A pentagon in the magnetic field B = 4

The vertices are (0, 0), (3, 0), (4, 1), (3, 2) and (1, 2). Bound the lowest eigenvalue λ₁ of the continuum (−i∇ − A)², with curl A = B and hard walls.

Bounds, including that on |A|, are rounded outwards (lower ones down, upper ones up). Percentages come from the printed bounds.

The flux is 4×6/2π = 3.82 quanta. Take A = B(−0.8y + 0.8, 0.2x − 0.3).

corner | A/B | squared
(0, 0) | (0.8, −0.3) | 0.73
(3, 0) | (0.8, 0.3) | 0.73
(4, 1) | (0, 0.5) | 0.25
(3, 2) | (−0.8, 0.3) | 0.73
(1, 2) | (−0.8, −0.1) | 0.65

So |A| ≤ 0.855B, and by the triangle inequality no √λₙ moves faster than 0.855 per unit of B. If the bound so carried for level n exceeds Ritz value n − 1, Lehmann–Goerisch restores tight lower bounds below n. Each step thus spends at least one level. At B = 0, where Lehmann–Goerisch starts the chain from Liu's bound on a higher level, 3.6072 ≤ λ₁ ≤ 3.6073. Each row carries one bound to the next field, checks it against the Ritz value below it, and encloses λ₁ there.

at the old B | new B | carried bound | Ritz | λ₁
λ₂₄ ≥ 63.07 | 0.08 | (√63.07 − 0.0684)² ≥ 61.98 | λ₂₃ ≤ 60.53 | 3.607 to 3.608
λ₂₃ ≥ 60.02 | 0.14 | (√60.02 − 0.0513)² ≥ 59.22 | λ₂₂ ≤ 57.76 | 3.608 to 3.609
λ₂₂ ≥ 57.26 | 0.32 | (√57.26 − 0.1539)² ≥ 54.95 | λ₂₁ ≤ 54.06 | 3.616 to 3.617
λ₂₀ ≥ 52.81 | 0.54 | (√52.81 − 0.1881)² ≥ 50.11 | λ₁₉ ≤ 49.54 | 3.632 to 3.633
λ₁₉ ≥ 49.16 | 0.7 | (√49.16 − 0.1368)² ≥ 47.26 | λ₁₈ ≤ 46.77 | 3.649 to 3.651
λ₁₈ ≥ 46.37 | 0.82 | (√46.37 − 0.1026)² ≥ 44.98 | λ₁₇ ≤ 44.44 | 3.665 to 3.666
λ₁₆ ≥ 43.51 | 1 | (√43.51 − 0.1539)² ≥ 41.50 | λ₁₅ ≤ 41.13 | 3.694 to 3.695
λ₁₅ ≥ 40.88 | 1.18 | (√40.88 − 0.1539)² ≥ 38.93 | λ₁₄ ≤ 38.53 | 3.728 to 3.729
λ₁₄ ≥ 38.32 | 1.44 | (√38.32 − 0.2223)² ≥ 35.61 | λ₁₃ ≤ 35.46 | 3.787 to 3.788
λ₁₃ ≥ 35.14 | 1.54 | (√35.14 − 0.0855)² ≥ 34.13 | λ₁₂ ≤ 33.99 | 3.812 to 3.813
λ₁₂ ≥ 33.78 | 1.92 | (√33.78 − 0.3249)² ≥ 30.10 | λ₁₁ ≤ 29.83 | 3.925 to 3.926
λ₁₁ ≥ 29.66 | 2.1 | (√29.66 − 0.1539)² ≥ 28.00 | λ₁₀ ≤ 27.82 | 3.986 to 3.987
λ₁₀ ≥ 27.70 | 2.3 | (√27.70 − 0.171)² ≥ 25.92 | λ₉ ≤ 25.76 | 4.061 to 4.062
λ₉ ≥ 25.68 | 2.44 | (√25.68 − 0.1197)² ≥ 24.48 | λ₈ ≤ 24.33 | 4.116 to 4.117
λ₈ ≥ 24.21 | 2.9 | (√24.21 − 0.3933)² ≥ 20.49 | λ₇ ≤ 20.38 | 4.320 to 4.321
λ₇ ≥ 20.29 | 3.16 | (√20.29 − 0.2223)² ≥ 18.33 | λ₆ ≤ 18.14 | 4.449 to 4.450
λ₆ ≥ 18.08 | 3.56 | (√18.08 − 0.342)² ≥ 15.28 | λ₅ ≤ 15.09 | 4.665 to 4.666
λ₅ ≥ 15.07 | 3.78 | (√15.07 − 0.1881)² ≥ 13.64 | λ₄ ≤ 13.54 | 4.794 to 4.795
λ₄ ≥ 13.49 | 4 | (√13.49 − 0.1881)² ≥ 12.14 | λ₃ ≤ 9.626 | 4.92818 to 4.92825

After 19 steps with 561 quintic functions (5.7 s), 4.92818 ≤ λ₁ ≤ 4.92825, a width of 0.0053% of the magnetic shift, which is about 4.92825 − 3.6072 = 1.32105. Also 6.738 ≤ λ₂ ≤ 6.740 and 9.625 ≤ λ₃ ≤ 9.626. The Landau bound λ₁ ≥ B reaches 81% of λ₁, and the diamagnetic bound, which is the field-free 3.6072, reaches 73%. Uncertified, the field-free state has the position covariance C ≈ [0.297, 0.010; 0.010, 0.127], so its shift B² det C/tr C ≈ 1.42 in the best linear gauge is 1.07 times the true one.